Certified correlations of the spin-½ Heisenberg chain with a field along z

Each site n ∈ ℤ has a spin Sₙ of length ½ (ħ = 1), and

H = Σₙ [Sₙ·Sₙ₊₁ − 0.25 Sᶻₙ].

Bound the mean of O = SˣₙSˣₙ₊₂ + SʸₙSʸₙ₊₂, averaged over n, in every ground state, and then other correlations.

Bounds, including those on probabilities, are rounded outwards (lower ones down, upper ones up). Widths and probabilities come from the printed bounds.

The spectrum of O runs from −0.5 to 0.5. A matrix-product state of bond dimension χ = 48 has energy at most U = −0.4466 per site. A ground state of H is a trial state for H + tΣₙO, so if that operator's energy is at least L(t), then t⟨O⟩ ≥ L(t) − U.

For t = 0.5, that operator is the sum of the translates of

K = 0.5 S₁·S₂ + 0.5 S₂·S₃ − 0.053 Sᶻ₁ − 0.144 Sᶻ₂ − 0.053 Sᶻ₃ + 0.5 (Sˣ₁Sˣ₃ + Sʸ₁Sʸ₃).

The sectors of K begin at 0.375 for total Sᶻ = −3/2, −0.434 for −½, −0.435 for ½ and 0.125 for 3/2. So ⟨O⟩ ≥ (−0.435 + 0.4466)/0.5 ≥ 0.023.

For t = −0.5, take

K = 0.155 S₁·S₂ + 0.345 S₂·S₃ + 0.345 S₃·S₄ + 0.155 S₄·S₅ + 0.01 Sᶻ₁ − 0.075 Sᶻ₂ − 0.12 Sᶻ₃ − 0.075 Sᶻ₄ + 0.01 Sᶻ₅ − 0.155 (Sˣ₁Sˣ₃ + Sʸ₁Sʸ₃) − 0.19 (Sˣ₂Sˣ₄ + Sʸ₂Sʸ₄) − 0.155 (Sˣ₃Sˣ₅ + Sʸ₃Sʸ₅).

The lowest sectors of K begin at −0.566 for total Sᶻ = −½, −0.564 for ½ and −0.406 for 3/2. So ⟨O⟩ ≤ (−0.566 + 0.4466)/(−0.5) ≤ 0.239.

Averaged over translations, any state's density matrix on S₁…S₇ has equal marginals on its first and last six spins. Minimizing the energy over all such matrices, at round values of t picked with hindsight from the optimization below, gives:

t | L(t) | ⟨O⟩
−1 | −0.664 | ≤ 0.218
−0.5 | −0.547 | ≤ 0.201
−0.2 | −0.4888 | ≤ 0.211
0.2 | −0.4346 | ≥ 0.060
0.5 | −0.412 | ≥ 0.069
1 | −0.416 | ≥ 0.030

With t optimized for each side, and shown rounded, the interval closes as follows. Each row rests on separate certificates, which are not printed. Widths are fractions of the operator's spectral range.

cluster | L(0) | best t (lower, upper) | ⟨O⟩ | width | time
S₁S₂S₃ | −0.505 | 0.69, −1.64 | 0.044 to 0.341 | 30% | 0.05 s
S₁…S₄ | −0.50001 | 0.79, −0.787 | 0.049 to 0.300 | 25% | 0.07 s
S₁…S₅ | −0.469 | 0.546, −0.56 | 0.058 to 0.234 | 18% | 0.1 s
S₁…S₆ | −0.468 | 0.554, −0.53 | 0.060 to 0.220 | 16% | 0.2 s
S₁…S₇ | −0.459 | 0.38, −0.38 | 0.072 to 0.199 | 13% | 0.6 s

Without any U, S₁…S₇ allows −0.354 to 0.354; with U = −0.257 (χ = 1), −0.158 to 0.327; with U = −0.431 (χ = 2), 0.041 to 0.229; with U = −0.4447 (χ = 4), 0.068 to 0.204.

The same method bounds other means. The last two columns, from the density matrix that gives L(0) and from the trial state, are uncertified.

operator | spectral range | proved on S₁…S₇ | width | at L(0) | trial state
Sₙ·Sₙ₊₁ | 1 | −0.457 to −0.424 | 3.3% | −0.451 | −0.439
Sᶻₙ | 1 | −0.023 to 0.088 | 11% | 0.030 | 0.029
SᶻₙSᶻₙ₊₁ | 0.5 | −0.182 to −0.109 | 15% | −0.144 | −0.144
SˣₙSˣₙ₊₁ + SʸₙSʸₙ₊₁ | 1 | −0.325 to −0.265 | 6.0% | −0.306 | −0.296
SᶻₙSᶻₙ₊₂ | 0.5 | 0.004 to 0.118 | 23% | 0.052 | 0.056
SˣₙSˣₙ₊₂ + SʸₙSʸₙ₊₂ | 1 | 0.072 to 0.199 | 13% | 0.135 | 0.123
SᶻₙSᶻₙ₊₃ | 0.5 | −0.117 to 0.007 | 25% | −0.044 | −0.042
SˣₙSˣₙ₊₃ + SʸₙSʸₙ₊₃ | 1 | −0.194 to −0.052 | 14% | −0.125 | −0.101
SᶻₙSᶻₙ₊₄ | 0.5 | −0.034 to 0.114 | 30% | 0.027 | 0.026

These averages over n have consequences. The spins Sₙ and Sₙ₊₁ are entangled for at least some n, as −0.424 < −0.25, the limit for separable states, and form a singlet with mean probability 67.4 to 70.7%. The spins Sₙ and Sₙ₊₁ are entangled for at least some n, as −0.265 < −0.25. The signs of ⟨Sᶻₙ⟩, ⟨SᶻₙSᶻₙ₊₃⟩ and ⟨SᶻₙSᶻₙ₊₄⟩ stay open.